Klein–Gordon levels of a spinless particle in the Gaussian well, from both sides

In the continuum in two dimensions (ħ = c = 1, unit mass), (E − V)²ψ = (1 − ∇²)ψ with V = −0.3e^(−0.005r²). Bound the lowest positive E for m = 0, |m| = 1 and |m| = 2. Errors are relative to the binding energy 1 − E.

Bounds are rounded outwards (lower ones down, upper ones up). Errors come from the printed numbers.

In each sector, and for any φ(r), completing a square gives 1 − ∇² ≥ M = 1 + φ′ + (2|m| + 1)φ/r − φ². A solution needs (E − V)² ≥ M somewhere, and V ≤ 0, so E ≥ inf L with L = V + √M. From above, a trial energy E < 1 is at or above the level once ⟨(E − V)²⟩ ≥ 1 + ⟨p²⟩ in some state, so any reduced radial function u gives E ≤ ⟨V⟩ + √(1 + ⟨p²⟩ − ⟨V²⟩ + ⟨V⟩²). From a simple start, and with coefficients from convex optimization, each step adds the term that does best and can be rounded and proved in interval arithmetic, with near ties going to the shorter formula. A few of the others, picked by rank, are compared with it, using unrounded and uncertified optima. The tables give L at a few radii, the lower bound's error, and the time to round and prove it. Errors are measured from the middle of a validated node count's interval.

Take m = 0.
1. With φ = 0.2, M = 0.2/r + 0.96 and L ≥ 0.726, tightest at r ≈ 3.3.
2. Adding r/√(100 + r²) removes 91% of the error. That gain would be 95% as large with e^(−0.1r) and 34% with r/(25 + r²). The constant drops out. With φ = 0.54r/√(100 + r²), M = 1 + 1.08/√(100 + r²) − 0.2916r²/(100 + r²) − 0.54r²/(100 + r²)^(3/2) and L ≥ 0.7492, tightest at r ≈ 4.4.
3. Adding r/√(25 + r²) removes 65% of the error. That gain would be 91% as large with r/(25 + r²) and 2.5% with r/(0.25 + r²). With φ = 0.7r/√(100 + r²) − 0.0896r/√(25 + r²), M = 1 − 0.1792/√(25 + r²) + 1.4/√(100 + r²) − 0.00802816r²/(25 + r²) + 0.12544r²/√(2500 + 125r² + r⁴) − 0.49r²/(100 + r²) + 0.0896r²/(25 + r²)^(3/2) − 0.7r²/(100 + r²)^(3/2) and L ≥ 0.75078, tightest at r ≈ 0 and 5.3.
4. Adding r/(25 + r²) removes 71% of the error. That gain would be 61% as large with r/√(4 + r²) and 28% with r/√(0.04 + r²). With φ = 1.3r/√(100 + r²) − 0.66r/√(25 + r²) + 1.386r/(25 + r²), φ′ + φ/r = 1.3(200 + r²)/(100 + r²)^(3/2) − 0.66(50 + r²)/(25 + r²)^(3/2) + 69.3/(25 + r²)² and L ≥ 0.75138, tightest at r ≈ 2.7 and 6.5.
A node count gives 0.7516227 < E < 0.7516228.
step | L(0.4) | L(1.8) | L(3.6) | L(6.1) | L(10) | error | time
1 | 0.909 | 0.740 | 0.727 | 0.747 | 0.808 | 10% | 20 ms
2 | 0.7526 | 0.7515 | 0.7495 | 0.7512 | 0.7728 | 0.98% | 50 ms
3 | 0.75083 | 0.75127 | 0.75126 | 0.75104 | 0.7628 | 0.34% | 90 ms
4 | 0.75204 | 0.75152 | 0.75148 | 0.75142 | 0.75509 | 0.098% | 0.2 s
u = √r e^(−0.24r) has ⟨p²⟩ = 36/625 = 0.0576, ⟨V⟩ ≈ −0.26753 and ⟨V²⟩ ≈ 0.07313, so the root is about 1.02764 and E ≤ 0.7602 (3.5%). u = √r e^(−0.67√(r² + 144)) has ⟨p²⟩ ≈ 0.0497884, ⟨V⟩ ≈ −0.2726146 and ⟨V²⟩ ≈ 0.0750003, so the root is about 1.0242592 and E ≤ 0.751645 (0.0090%). The Schrödinger level, near 0.752243 with its rest mass, is too high by about 0.25%.

Take |m| = 1.
1. With φ = 0.3, M = 0.9/r + 0.91 and L ≥ 0.778, tightest at r ≈ 5.5.
2. Adding r/(400 + r²) removes 94% of the error. That gain would be 88% as large with r/√(100 + r²). The constant drops out. With φ = 21.4r/(400 + r²), M = 1 + 85.6/(400 + r²) − 500.76r²/(400 + r²)² and L ≥ 0.7989, tightest at r ≈ 6.2.
3. Adding r/(100 + r²) removes 72% of the error. That gain would be 95% as large with r/√(400 + r²). With φ = 24r/(400 + r²) − 0.759r/(100 + r²), M = 1 − 3.036/(100 + r²) + 96/(400 + r²) + 0.941919r²/(100 + r²)² + 36.432r²/((100 + r²)(400 + r²)) − 624r²/(400 + r²)² and L ≥ 0.79983, tightest at r ≈ 0 and 7.4.
A node count gives 0.8001842 < E < 0.8001843.
step | L(2) | L(3.7) | L(5.8) | L(8.3) | L(10) | error | time
1 | 0.872 | 0.794 | 0.779 | 0.797 | 0.818 | 11% | 10 ms
2 | 0.8012 | 0.8001 | 0.7990 | 0.8002 | 0.8034 | 0.64% | 40 ms
3 | 0.80000 | 0.80014 | 0.79999 | 0.79994 | 0.80090 | 0.18% | 70 ms
u = r^(3/2) e^(−0.31r) has ⟨p²⟩ = 0.0961, ⟨V⟩ ≈ −0.23833 and ⟨V²⟩ ≈ 0.05924, so the root is about 1.04578 and E ≤ 0.8075 (3.7%). u = r^(3/2) e^(−1.02√(r² + 400)) has ⟨p²⟩ ≈ 0.0950071, ⟨V⟩ ≈ −0.2456707 and ⟨V²⟩ ≈ 0.0615205, so the root is about 1.0458684 and E ≤ 0.800198 (0.0069%).

Take |m| = 2.
1. With φ = 0.35, M = 1.75/r + 0.8775 and L ≥ 0.827, tightest at r ≈ 7.1.
2. Adding r/(400 + r²) removes 91% of the error. That gain would be 84% as large with r e^(−0.05r). The constant drops out. With φ = 21.5r/(400 + r²), M = 1 + 129/(400 + r²) − 505.25r²/(400 + r²)² and L ≥ 0.8441, tightest at r ≈ 7.8.
3. Adding r/(100 + r²) removes 66% of the error. That gain would be 95% as large with r/√(400 + r²). With φ = 24r/(400 + r²) − 0.81r/(100 + r²), M = 1 − 4.86/(100 + r²) + 144/(400 + r²) + 0.9639r²/(100 + r²)² + 38.88r²/((100 + r²)(400 + r²)) − 624r²/(400 + r²)² and L ≥ 0.84516, tightest at r ≈ 0 and 8.9.
A node count gives 0.84570690 < E < 0.84570691.
step | L(3) | L(5.2) | L(7.5) | L(10) | error | time
1 | 0.922 | 0.840 | 0.828 | 0.844 | 12% | 20 ms
2 | 0.8482 | 0.8457 | 0.8442 | 0.8456 | 1.0% | 40 ms
3 | 0.84568 | 0.84583 | 0.84537 | 0.84536 | 0.35% | 70 ms
u = r^(5/2) e^(−0.37r) has ⟨p²⟩ = 0.1369, ⟨V⟩ ≈ −0.21339 and ⟨V²⟩ ≈ 0.04839, so the root is about 1.06492 and E ≤ 0.8516 (3.8%). u = r^(5/2) e^(−0.796√(r² + 225)) has ⟨p²⟩ ≈ 0.13591759, ⟨V⟩ ≈ −0.21932536 and ⟨V²⟩ ≈ 0.04972499, so the root is about 1.06503343 and E ≤ 0.8457081 (0.00077%).

Without the node counts, the best bounds above put the steps from one of these levels to the next between 0.04818 and 0.04882, and between 0.04496 and 0.04588.